Magnetization steps of spins 1/2 on a tube of 5 stacked triangles

All 15 sites have spin s = 1/2. H = Σ J Sᵢ·Sⱼ over 27 bonds:
J = 3 on 1–4, 2–5, 3–6, 4–7, 5–8, 6–9, 7–10, 8–11, 9–12, 10–13, 11–14, 12–15
J = 2 on 1–2, 1–3, 2–3, 4–5, 4–6, 5–6, 7–8, 7–9, 8–9, 10–11, 10–12, 11–12, 13–14, 13–15, 14–15
Bound the lowest energy E(S) of each total spin. With M the total Sᶻ, which M are provably the ground state's in H − hM?

Bounds on E(S) are rounded outwards (lower ones down, upper ones up), and the largest ε is rounded up. Gaps, steps and percentages come from the printed numbers.

The polarized state has E(15/2) = 15×0.5 + 12×0.75 = 16.5. A magnon Σ uᵢS⁻ᵢ lowers this by ε if εuᵢ = Σⱼ J sⱼ(uᵢ − uⱼ). Here Σⱼ J sⱼ is 3.5 on {1,2,3,13,14,15} and 5 on {4…12}, which leads to ε(ε − 3)²(ε² − (9/2)ε + 9/4)(ε² − (15/2)ε + 45/4)(ε² − (21/2)ε + 99/4)²(ε² − (27/2)ε + 171/4)² = 0. The largest ε is the top root of ε² − (27/2)ε + 171/4, just under 8.4271 (2-fold). Magnons are bosons whose hard cores and SᶻSᶻ repulsion (J > 0) only raise the energy, so E(15/2 − k) ≥ 16.5 − 8.4271k, and ε is the saturation field.

For S = 5/2, split H − 6M into solvable pieces and their symmetry images, whose minima add up to a lower bound. S(A) sums the spins on the sites A, and a ⊗ b → c gives the sizes of two spins and of their sum. M′ is a piece's own M:
  3 S₁·S₄ − 3M′ is least at 1/2 ⊗ 1/2 → 0: 3×(−0.75) − 3×0 = −2.25; likewise S₂·S₅, S₃·S₆, S₁₀·S₁₃, S₁₁·S₁₄ and S₁₂·S₁₅
  S₄·S₇ − M′ is least at 1/2 ⊗ 1/2 → 0: −0.75 − 1×0 = −0.75; likewise S₅·S₈, S₆·S₉, S₇·S₁₀, S₈·S₁₁ and S₉·S₁₂
  S(1,2,3)² − 3M′ is least at spin 1/2: 0.75 − 3×(1/2) = −0.75; likewise S(13,14,15)²
  0.5 S(4,5,6)² is least at spin 1/2: 0.5×0.75 = 0.375; likewise S(10,11,12)²
  S(4,8)·S(5,7) − M′ is least at 1 ⊗ 1 → 0: −2 − 1×0 = −2 [6 images]
Bonds in several pieces get their full J: 2×1 = 2 on 4–5, 7–8; 3×1 = 3 on 4–7 (and bonds equivalent by symmetry). The pieces' fields total 2×3 = 6 on 1, 2, 3, 13, 14, 15; 3 + 3×1 = 6 on 4, 5, 6, 10, 11, 12; 6×1 = 6 on 7, 8, 9. Subtract the squares' s(s+1) terms, 6.75. The sum is −6×2.25 − 6×0.75 − 2×0.75 + 2×0.375 − 6×2 − 6.75 = −37.5, so at M = S, E(S) ≥ −37.5 + 6S.

A moment bound minimizes ⟨H⟩ requiring only ⟨O†O⟩ ≥ 0 for spin polynomials O of a given degree (at degree 3, scalars and vectors on connected sites), and that S² acts as S(S+1) in the moments used. From degree 2 it also uses two facts about a sector's lowest state: ⟨[H, Sᵢ·Sⱼ×Sₖ]⟩ = 0, and ⟨[O, [H, O]]⟩ ≥ 0 for O = Σ c Sᵢ·Sⱼ. At S = 5/2 the sizes are 15 (<0.1 s), 401 (0.8 s) and 1547 (4 s) moments. Certified bounds on E(S), with the pieces retuned for each S:
S | multiplets | magnons ≥ | pieces ≥ | degree 1 ≥ | degree 2 ≥ | degree 3 ≥ | trial ≤
13/2 | 14 | 8.072 | 7.500 | −14.108 | 8.012 | 8.072 | 8.073
11/2 | 90 | −0.355 | −1.500 | −20.626 | −0.021 | 0.409 | 0.649
9/2 | 350 | −8.782 | −10.500 | −26.094 | −6.872 | −6.339 | −6.058
7/2 | 910 | −17.209 | −16.500 | −30.538 | −12.482 | −11.855 | −11.250
5/2 | 1638 | −25.636 | −22.500 | −33.976 | −16.882 | −16.311 | −15.691
3/2 | 2002 | −34.063 | −25.500 | −36.421 | −19.913 | −19.499 | −19.234
1/2 | 1430 | −42.490 | −25.500 | −37.885 | −21.444 | −21.073 | −20.926

Relative to the spectrum's width, about 16.5 + 20.926 = 37.426, the worst gaps to the trial energies are 58% for magnons (at S = 1/2), 18% for pieces (at S = 5/2), 59% for degree 1 (at S = 13/2), 3.3% for degree 2 (at S = 7/2) and 1.7% for degree 3 (at S = 5/2).

M = S is lowest wherever its trial energy − hS is below the lower bound − hS′ of every other spin S′. That proves these steps below saturation:
  M = 1/2 between h = 0 and −19.499 + 20.926 = 1.427
  M = 3/2 between h = −19.234 + 21.073 = 1.839 and −16.311 + 19.234 = 2.923
  M = 5/2 between h = −15.691 + 19.499 = 3.808 and −11.855 + 15.691 = 3.836
  M = 9/2 between h = −6.058 + 11.855 = 5.797 and 0.409 + 6.058 = 6.467
  M = 11/2 between h = 0.649 + 6.339 = 6.988 and 8.072 − 0.649 = 7.423
  M = 13/2 between h = 8.073 − 0.409 = 7.664 and 16.5 − 8.073 = 8.427
The widest of these, at 1/15 of the full M, spans 17% of the saturation field. The table leaves M = 7/2 undecided.